Forces and potentials from energy bounds for ¹A₁, ³B₂ and ¹B₂ in He₂H³⁺ (isosceles triangle with apex angle 120°, R = 1.25 bohr)

Two electrons move in the continuum around fixed nuclei: He(1) and He(2) are each a distance R from H, at an angle of 120°, where R = 1.25. In atomic units Ĥ = h₁ + h₂ + 1/r₁₂, with h = −∇²/2 − 2/r_He(1) − 1/r_H − 2/r_He(2). Energies omit the nuclear repulsion, 2·2/1.25 + 4/2.165 ≈ 5.048. The point group is C2v, with He(1) at (0, 1.08, −0.13), H at (0, 0, 0.50) and He(2) at (0, −1.08, −0.13). In each of the sectors ¹A₁ (totally symmetric), ³B₂ (transforming like y) and ¹B₂, the levels are E₀ ≤ E₁ ≤ …, with each multiplet counted once. What does an enclosure of E₀ prove about the exact state?

Bounds are rounded outwards (lower ones and ρ down, upper ones up), and the factor 2λ + 2c − s is rounded up. Relative widths come from the printed numbers.

Certified lower bounds on the levels of h include −4.050 (1a₁), −3.536 (1b₂), −2.304 (2a₁) and −1.427 (2b₂). Their sums bound the levels of Ĥ, as the repulsion is positive. Bazley's projection, 1/r₁₂ ≥ (Q r₁₂ Q)⁻¹ with Q spanned by the pairs of 42 orbitals, restores part of it:

sector | some low configurations without repulsion | Bazley's E₀ ≥ | Bazley's E₁ ≥
¹A₁ | (1a₁)² −8.100, (1b₂)² −7.072, 1a₁ 2a₁ −6.354 | −7.327 | −6.237
³B₂ | 1a₁ 1b₂ −7.586, 1b₂ 2a₁ −5.840, 1a₁ 2b₂ −5.477 | −7.061 | −5.275
¹B₂ | 1a₁ 1b₂ −7.586, 1b₂ 2a₁ −5.840, 1a₁ 2b₂ −5.477 | −6.531 | −5.209

A normalized ψ of K correlated Gaussians has λ = ⟨Ĥ⟩ and r = (Ĥ − λ)ψ. Even with half its kinetic energy, h is certified to stay above −6.3. So with T the electrons' kinetic energy and any s > 0, Ĥ + c ≥ (T + s)/2 for c = 12.6 + s/2. Given ρ ≤ E₁ and μ ≥ ⟨r|(Ĥ + c)⁻¹|r⟩, the weighted Temple inequality bounds λ − E₀ by ε = μ(ρ + c)/(ρ − λ). Where Bazley's bound on E₀ is closer, ε is the distance to that. The part χ of ψ orthogonal to the exact state lies above ρ and has ⟨χ|Ĥ − E₀|χ⟩ ≤ ε, so ‖χ‖² ≤ b = ε/(ρ − λ) and ⟨χ|T|χ⟩ ≤ τ = 2ε + (2λ + 2c − s)b. By hydrogen's inequality ⟨χ|1/r|χ⟩ ≤ ‖χ‖‖∇χ‖, its 1/r₁₂ is at most √(bτ), and its Σ1/r over both electrons twice that. For an operator A ≥ 0, √⟨A⟩ obeys the triangle inequality, so the exact mean lies between the two values (√⟨ψ|A|ψ⟩ ± √⟨χ|A|χ⟩)², once the larger is divided by 1 − b. Each step is rounded outwards, with μ covering the rounding of λ, and each ± has one more unit in its last digit for the rounding of the root before it.

¹A₁ has ρ = −6.237, s = 2 and c = 13.6. Some smaller bases give:

K | λ | μ | ε | b | τ | √(T in ψ) ± √τ | exact T
32 | −7.30138 | 0.00133 | 0.00921 | 0.00866 | 0.111 | 1.851 ± 0.335 | [2.2, 4.9]
64 | −7.301859 | 0.000142 | 0.000982 | 0.000923 | 0.0118 | 1.851 ± 0.110 | [3.03, 3.85]
128 | −7.3019070 | 1.38×10⁻⁵ | 0.0000955 | 8.97×10⁻⁵ | 0.00115 | 1.8508 ± 0.0341 | [3.30, 3.56]

At K = 256 (70 s), λ = −7.3019113 and μ = 1.65×10⁻⁶. Rounding up, ε = 0.0000115, b = 0.0000115/1.0649113 = 1.08×10⁻⁵, τ = 2·0.0000115 + 10.60·1.08×10⁻⁵ = 0.000138 and √(bτ) = 3.87×10⁻⁵.

A | mean in ψ | its root ± √(bound in χ) | exact mean | relative width
T | 3.42534 | 1.8508 ± 0.0119 | [3.381, 3.470] | 2.6%
1/r₁₂ | 0.680943 | 0.82519 ± 0.00624 | [0.670, 0.692] | 3.2%
Σ1/r_He(1) | 2.338330 | 1.52916 ± 0.00881 | [2.311, 2.366] | 2.4%
Σ1/r_H | 2.054877 | 1.43348 ± 0.00881 | [2.029, 2.081] | 2.5%

³B₂ has ρ = −5.275, s = 2 and c = 13.6. Some smaller bases give:

K | λ | μ | ε | b | τ | √(T in ψ) ± √τ | exact T
32 | −7.05089 | 0.000620 | 0.00291 | 0.00164 | 0.0241 | 2.066 ± 0.157 | [3.6, 5.0]
64 | −7.051118 | 5.49×10⁻⁵ | 0.000258 | 0.000146 | 0.00214 | 2.0657 ± 0.0464 | [4.07, 4.47]
128 | −7.0511364 | 5.83×10⁻⁶ | 0.0000274 | 1.55×10⁻⁵ | 0.000227 | 2.0657 ± 0.0152 | [4.20, 4.34]

At K = 256 (67 s), λ = −7.05113815 and μ = 9.26×10⁻⁷. Rounding up, ε = 0.00000435, b = 0.00000435/1.77613815 = 2.45×10⁻⁶, τ = 2·0.00000435 + 11.10·2.45×10⁻⁶ = 3.59×10⁻⁵ and √(bτ) = 9.38×10⁻⁶.

A | mean in ψ | its root ± √(bound in χ) | exact mean | relative width
T | 4.267132 | 2.06570 ± 0.00601 | [4.242, 4.292] | 1.2%
1/r₁₂ | 0.514438 | 0.71724 ± 0.00308 | [0.5100, 0.5189] | 1.7%
Σ1/r_He(1) | 2.503069 | 1.58211 ± 0.00435 | [2.489, 2.517] | 1.1%
Σ1/r_H | 1.820433 | 1.34923 ± 0.00435 | [1.808, 1.833] | 1.4%

¹B₂ has ρ = −5.209, s = 2 and c = 13.6. Some smaller bases give:

K | λ | μ | ε | b | τ | √(T in ψ) ± √τ | exact T
32 | −6.46323 | 0.00138 | 0.00924 | 0.00737 | 0.109 | 1.891 ± 0.332 | [2.4, 5.0]
64 | −6.46371 | 0.000178 | 0.00120 | 0.000957 | 0.0142 | 1.891 ± 0.121 | [3.13, 4.06]
128 | −6.463776 | 1.68×10⁻⁵ | 0.000113 | 9.01×10⁻⁵ | 0.00134 | 1.8913 ± 0.0368 | [3.43, 3.72]

At K = 256 (64 s), λ = −6.4637820 and μ = 2.44×10⁻⁶. Rounding up, ε = 0.0000164, b = 0.0000164/1.2547820 = 1.31×10⁻⁵, τ = 2·0.0000164 + 12.28·1.31×10⁻⁵ = 0.000194 and √(bτ) = 5.05×10⁻⁵.

A | mean in ψ | its root ± √(bound in χ) | exact mean | relative width
T | 3.57712 | 1.8913 ± 0.0141 | [3.52, 3.64] | 3.4%
1/r₁₂ | 0.995250 | 0.99762 ± 0.00712 | [0.981, 1.010] | 2.9%
Σ1/r_He(1) | 2.26928 | 1.5064 ± 0.0102 | [2.238, 2.301] | 2.8%
Σ1/r_H | 1.95904 | 1.3997 ± 0.0102 | [1.930, 1.988] | 3.0%

The total energy E is E₀ ∈ [λ − ε, λ] plus the centres' own [5.0475, 5.0476]. The virial theorem gives the force on a uniform stretch, −R dE/dR = E + ⟨T⟩:

state | E | E + ⟨T⟩ | dE/dR | the frame tends to
¹A₁ | [−2.2545, −2.2543] | [1.1265, 1.2157] | [−0.973, −0.901] | expand
³B₂ | [−2.0037, −2.0035] | [2.2383, 2.2885] | [−1.831, −1.790] | expand
¹B₂ | [−1.4163, −1.4161] | [2.1037, 2.2239] | [−1.780, −1.682] | expand

The exact means are ordered as follows.
T: ¹A₁ < ¹B₂ < ³B₂
1/r₁₂: ³B₂ < ¹A₁ < ¹B₂
Σ1/r_He(1): ¹B₂ < ¹A₁ < ³B₂
Σ1/r_H: ³B₂ < ¹B₂ < ¹A₁